The first gap of the optical superlattice 4 cos 4x + 5 cos 6x

An atom on the infinite line has H = −d²/dx² + V with V = 4 cos 4x + 5 cos 6x, of period π, in recoil units. Bound the gap between bands 1 and 2.

Bounds are rounded outwards (lower ones down, upper ones up). Percentages, and bounds on the gap for this V, come from the printed numbers.

V is even, so by Floquet theory gap n lies between the levels aₙ and bₙ that grow out of cos nx and sin nx. Here they are a₁ and b₁, of antiperiod π. Subdividing the period proves V ≥ v = −7.45, against −9 from the amplitudes alone.

a₁ is the lowest level among cos x, cos 3x, cos 5x, …, where
V cos x = 2 cos 3x + 4.5 cos 5x + 2.5 cos 7x
V cos 3x = 2 cos x + 2.5 cos 3x + 2 cos 7x + 2.5 cos 9x
V cos 5x = 4.5 cos x + 2 cos 9x + 2.5 cos 11x
V cos 7x = 2.5 cos x + 2 cos 3x + 2 cos 11x + 2.5 cos 13x
Twice the mean of f(H − E)g, for f and g up to cos 7x, is the matrix

  [1 − E, 2, 4.5, 2.5]
  [2, 11.5 − E, 0, 2]
  [4.5, 0, 25 − E, 0]
  [2.5, 2, 0, 49 − E]

At E = −0.238 its pivots in Gaussian elimination (exact in sign) are 1.24, 8.51, 2.67 and −0.249. As one is negative, min–max gives a₁ < −0.238. On the omitted waves H − E ≥ q² + v − E, where q ≥ 9 is the wave number. So the Schur complement is at least the matrix minus Σ uuᵀ/(q² + v − E), with u each wave's column of couplings. For the lower bound take E = −0.249:

omitted | u | denominator
cos 9x | (0, 2.5, 2, 0) | 81 − 7.45 + 0.249 = 73.799
cos 11x | (0, 0, 2.5, 2) | 121 − 7.45 + 0.249 = 113.799
cos 13x | (0, 0, 0, 2.5) | 169 − 7.45 + 0.249 = 161.799

The entries that change are
(2, 2): 11.749 − 6.25/73.799 ≈ 11.66431
(2, 3): 0 − 5/73.799 ≈ −0.06775
(3, 3): 25.249 − 4/73.799 − 6.25/113.799 ≈ 25.13988
(3, 4): 0 − 5/113.799 ≈ −0.04394
(4, 4): 49.249 − 4/113.799 − 6.25/161.799 ≈ 49.17522

The pivots become 1.25, 8.46, 2.67 and 0.307. As none is negative, a₁ ≥ −0.249.

b₁ is the lowest level among sin x, sin 3x, sin 5x, …, where
V sin x = −2 sin 3x − 0.5 sin 5x + 2.5 sin 7x
V sin 3x = −2 sin x − 2.5 sin 3x + 2 sin 7x + 2.5 sin 9x
V sin 5x = −0.5 sin x + 2 sin 9x + 2.5 sin 11x
V sin 7x = 2.5 sin x + 2 sin 3x + 2 sin 11x + 2.5 sin 13x
Up to sin 7x the matrix is

  [1 − E, −2, −0.5, 2.5]
  [−2, 6.5 − E, 0, 2]
  [−0.5, 0, 25 − E, 0]
  [2.5, 2, 0, 49 − E]

At E = 0.157 its pivots are 0.843, 1.60, 23.7 and −0.229. As one is negative, b₁ < 0.157. For the lower bound take E = 0.146:

omitted | u | denominator
sin 9x | (0, 2.5, 2, 0) | 81 − 7.45 − 0.146 = 73.404
sin 11x | (0, 0, 2.5, 2) | 121 − 7.45 − 0.146 = 113.404
sin 13x | (0, 0, 0, 2.5) | 169 − 7.45 − 0.146 = 161.404

The entries that change are
(2, 2): 6.354 − 6.25/73.404 ≈ 6.26885
(2, 3): 0 − 5/73.404 ≈ −0.06812
(3, 3): 24.854 − 4/73.404 − 6.25/113.404 ≈ 24.74439
(3, 4): 0 − 5/113.404 ≈ −0.04409
(4, 4): 48.854 − 4/113.404 − 6.25/161.404 ≈ 48.78001

The pivots become 0.854, 1.59, 23.5 and 0.102. As none is negative, b₁ ≥ 0.146.

So 0.384 ≤ b₁ − a₁ ≤ 0.406. With other numbers of waves in each sector:

waves | a₁ | b₁ | uncertainty/gap | time
1 | [−1.6, 1.1] | [−0.9, 1.1] | 1190% | 3 ms
2 | [−0.6, 0.7] | [0.11, 0.35] | 390% | 2 ms
3 | [−0.27, −0.14] | [0.11, 0.35] | 94% | 2 ms
4 | [−0.2485, −0.2384] | [0.1463, 0.1562] | 5.1% | 2 ms
5 | [−0.2478, −0.2452] | [0.14723, 0.14748] | 0.72% | 3 ms
6 | [−0.247570, −0.247515] | [0.14723, 0.14743] | 0.065% | 3 ms
7 | [−0.2475673, −0.2475621] | [0.1472437, 0.1472467] | 0.0021% | 2 ms
8 | [−0.24756712, −0.24756661] | [0.14724381, 0.14724389] | 0.00015% | 2 ms

The gap therefore lies in [0.39481042, 0.39481101]. Against b₁ ≈ 0.147244, the upper bound from four waves, 0.156139, is 0.008895 too high and the lower one, 0.146386, is 0.000858 too low. Using the smallest denominator throughout would leave it 0.001060 too low. Aronszajn's projection of V − v on the same waves leaves it 0.000521 too low.

A band's Wannier function is centred on x = 0 if its two edges have the same parity, and on π/2 otherwise (Kohn, Zak). Certified with up to 24 waves, and rounded outwards:

band | bottom | top | centre
1 | a₀ ≥ −0.88 | a₁ ≤ −0.24 | 0
2 | b₁ ≥ 0.14 | b₂ ≤ 1.33 | 0
3 | a₂ ≥ 5.32 | b₃ ≤ 7.05 | π/2

Changing one amplitude:

amplitude of cos 6x | a₁ − b₁
−5 | [0.394, 0.395]
0 | 0, as the period shortens
2.5 | [−0.208, −0.207]
5 | [−0.395, −0.394]
10 | [−0.652, −0.651]
15 | [−0.731, −0.730]